Confining the equilibrium size of ³A₁ in two electrons on three charges 2/3 (isosceles triangle with apex angle 120°)

Two electrons move in the continuum around fixed point charges: X(1) and X(3) are each a distance R from X(2), at an angle of 120°. In atomic units Ĥ = h₁ + h₂ + 1/r₁₂ + C/R, with h = −∇²/2 − (2/3)/r_X(1) − (2/3)/r_X(2) − (2/3)/r_X(3). Here C/R is the centres' exact repulsion, so C is 2·(4/9)/1 + (4/9)/1.732 ≈ 1.145. The point group is C2v, with X(1) at (0, 0.87, −0.17)R, X(2) at (0, 0, 0.33)R and X(3) at (0, −0.87, −0.17)R. E(R) is the lowest level in ³A₁ (totally symmetric). Where is its minimum, with the shape held fixed?

Bounds are rounded outwards (lower ones down, upper ones up), C is rounded down in the bound for small R, and each chord's constant term comes from its rounded slope. Gaps and percentages come from the printed numbers, and the gaps are rounded up.

At each size, h is replaced by certified lower bounds on its levels, and 1/r₁₂ by the smaller (Q r₁₂ Q)⁻¹ on a set Q of orbital pairs. That is Bazley's lower bound on E, and it also gives a ρ below the next level. A normalized ψ of K correlated Gaussians gives the upper bound λ, with residual r = (Ĥ − λ)ψ. For a shift c that makes Ĥ + c positive, (Ĥ − E)(Ĥ − ρ)/(Ĥ + c) ≥ 0. This weighted form of Temple's inequality puts E within the gap μ(ρ + c)/(ρ − λ) of λ, for a certified μ ≥ ⟨r|(Ĥ + c)⁻¹|r⟩, rounded up far enough to cover the rounding of λ. An uncertified scan with a small basis locates the well and guides the choice of sizes. At R = 5.15, where ρ = −0.403 and c = 1.588:

K | λ | weighted gap
8 | −0.4807 | 0.00594·1.185/0.0777 ≤ 0.0906
16 | −0.4833 | 0.00158·1.185/0.0803 ≤ 0.0234
32 | −0.48414 | 0.000321·1.185/0.08114 ≤ 0.00469
64 | −0.484276 | 4.08×10⁻⁵·1.185/0.081276 ≤ 0.000595
128 | −0.4842911 | 5.02×10⁻⁶·1.185/0.0812911 ≤ 0.0000732
256 | −0.48429297 | 6.23×10⁻⁷·1.185/0.08129297 ≤ 0.00000909

The well's lowest upper bound is U = −0.48429297, at R = 5.15. Other sizes, each with its own c, can do with fewer Gaussians where they lie well above that:

R | Bazley | ρ | K | λ | weighted gap | best lower bound L | seconds
1.3 | −0.3640 | −0.351 | 8 | −0.353 | 0.0104·2.328/0.002 ≤ 12.106 | −0.3640 | 12
2.3 | −0.4658 | −0.428 | 128 | −0.463063 | 2.14×10⁻⁵·1.484/0.035063 ≤ 0.000906 | −0.463969 | 26
3.1 | −0.4764 | −0.416 | 128 | −0.473559 | 1.86×10⁻⁵·1.325/0.057559 ≤ 0.000429 | −0.473988 | 25
3.8 | −0.4821 | −0.401 | 128 | −0.479441 | 1.31×10⁻⁵·1.248/0.078441 ≤ 0.000209 | −0.479650 | 25
4.35 | −0.4847 | −0.433 | 128 | −0.482695 | 7.38×10⁻⁶·1.174/0.049695 ≤ 0.000175 | −0.482870 | 42
4.7 | −0.4874 | −0.382 | 256 | −0.4838310 | 1.06×10⁻⁶·1.205/0.1018310 ≤ 0.0000126 | −0.4838436 | 53
4.9 | −0.4872 | −0.379 | 256 | −0.48416347 | 7.44×10⁻⁷·1.218/0.10516347 ≤ 0.00000862 | −0.48417209 | 48
5 | −0.4877 | −0.376 | 256 | −0.4842511 | 9.41×10⁻⁷·1.205/0.1082511 ≤ 0.0000105 | −0.4842616 | 64
5.05 | −0.4859 | −0.406 | 256 | −0.4842767 | 6.97×10⁻⁷·1.178/0.0782767 ≤ 0.0000105 | −0.4842872 | 69
5.15 | −0.4858 | −0.403 | 256 | −0.48429297 | 6.23×10⁻⁷·1.185/0.08129297 ≤ 0.00000909 | −0.48430206 | 81
5.22 | −0.4859 | −0.402 | 256 | −0.4842779 | 7.37×10⁻⁷·1.189/0.0822779 ≤ 0.0000107 | −0.4842886 | 51
5.27 | −0.4857 | −0.402 | 256 | −0.48425469 | 6.24×10⁻⁷·1.171/0.08225469 ≤ 0.00000889 | −0.48426358 | 50
5.38 | −0.4857 | −0.401 | 256 | −0.48416861 | 5.44×10⁻⁷·1.177/0.08316861 ≤ 0.00000770 | −0.48417631 | 50
5.6 | −0.4854 | −0.396 | 256 | −0.48386660 | 5.07×10⁻⁷·1.19/0.08786660 ≤ 0.00000687 | −0.48387347 | 52
6 | −0.4843 | −0.391 | 128 | −0.4829591 | 3.29×10⁻⁶·1.189/0.0919591 ≤ 0.0000426 | −0.4830017 | 25
6.8 | −0.4815 | −0.380 | 64 | −0.480301 | 1.80×10⁻⁵·1.202/0.100301 ≤ 0.000216 | −0.480517 | 9.5
8.5 | −0.4751 | −0.352 | 32 | −0.473906 | 9.77×10⁻⁵·1.244/0.121906 ≤ 0.000997 | −0.474903 | 11
11.5 | −0.4670 | −0.339 | 16 | −0.46566 | 0.000428·1.292/0.12666 ≤ 0.00437 | −0.4670 | 9.2
16 | −0.4603 | −0.342 | 8 | −0.4580 | 0.00282·1.317/0.1160 ≤ 0.0321 | −0.4603 | 25
23 | −0.4553 | −0.324 | 8 | −0.4534 | 0.00280·1.357/0.1294 ≤ 0.0294 | −0.4553 | 21
34 | −0.4517 | −0.308 | 8 | −0.4500 | 0.00280·1.389/0.1420 ≤ 0.0274 | −0.4517 | 16
50 | −0.4494 | −0.295 | 8 | −0.4477 | 0.00280·1.413/0.1527 ≤ 0.0260 | −0.4494 | 17
75 | −0.4478 | −0.286 | 8 | −0.4461 | 0.00280·1.429/0.1601 ≤ 0.0250 | −0.4478 | 15

Scaling lengths by R turns R²Ĥ into a kinetic energy plus R times a fixed potential, so R²E is concave and lies above its chords. Between sizes a and b, R²(E − U) is therefore at least its own chord less |U|(R − a)(b − R). Give each size with L > U the reach w = R√((L − U)/|U|), rounded down. By Cauchy–Schwarz, E stays above U between two sizes whose reaches add up to more than the step between them:

R | L − U | w | w + next w, against the step
1.3 | 0.12029297 | 0.647 | 1.118 > 1
2.3 | 0.02032397 | 0.471 | 0.923 > 0.8
3.1 | 0.01030497 | 0.452 | 0.824 > 0.7
3.8 | 0.00464297 | 0.372 | 0.607 > 0.55
4.35 | 0.00142297 | 0.235 | 0.378 > 0.35
4.7 | 0.00044937 | 0.143 | 0.2204 > 0.2
4.9 | 0.00012088 | 0.0774 | 0.1176 > 0.1
5 | 0.00003137 | 0.0402 | 0.0576 > 0.05
5.05 | 0.00000577 | 0.0174 | —
5.15 | −0.00000909 | no reach | —
5.22 | 0.00000437 | 0.0156 | 0.0566 > 0.05
5.27 | 0.00002939 | 0.041 | 0.1245 > 0.11
5.38 | 0.00011666 | 0.0835 | 0.2475 > 0.22
5.6 | 0.00041950 | 0.164 | 0.473 > 0.4
6 | 0.00129127 | 0.309 | 0.909 > 0.8
6.8 | 0.00377597 | 0.6 | 1.78 > 1.7
8.5 | 0.00938997 | 1.18 | 3.35 > 3
11.5 | 0.01729297 | 2.17 | 5.73 > 4.5
16 | 0.02399297 | 3.56 | 9.18 > 7
23 | 0.02899297 | 5.62 | 14.44 > 11
34 | 0.03259297 | 8.82 | 22.22 > 16
50 | 0.03489297 | 13.4 | 33.9 > 25
75 | 0.03649297 | 20.5 | —

For small R, uniting the centres and dropping the electrons' repulsion (1s 2s, charge 2) gives E ≥ −2.5 + 1.1454/R, which is at least −0.21 up to R = 0.5. Its reach there is 0.376, and 1.023 > 0.8 joins it to R = 1.3. For large R, the lowest level of h is above −0.2402 at R = 75 and never falls on stretching (Lieb and Simon), so from there on E ≥ −0.4804 > U. Over all R, then, E is lowest between R = 5.05 and 5.22 (±1.7%). The chords there, rounded down to R²E ≥ 12.61500266 − 4.94367069R and 12.99250899 − 5.01697289R, keep E above −0.4843416 and −0.4843179, so that minimum is in [−0.4843416, −0.48429297]. The minimum is between 0.03984852 and 0.0398972 below separated centres with one 1s electron on a charge 2/3 and one 1s electron on another charge 2/3 (−2/9 − 2/9 = −4/9), a depth known to ±0.061%. Other ways of breaking up, or of changing shape, may lie lower. Bazley's bounds alone first exceed U at R = 3.8 and 6.8, going outwards.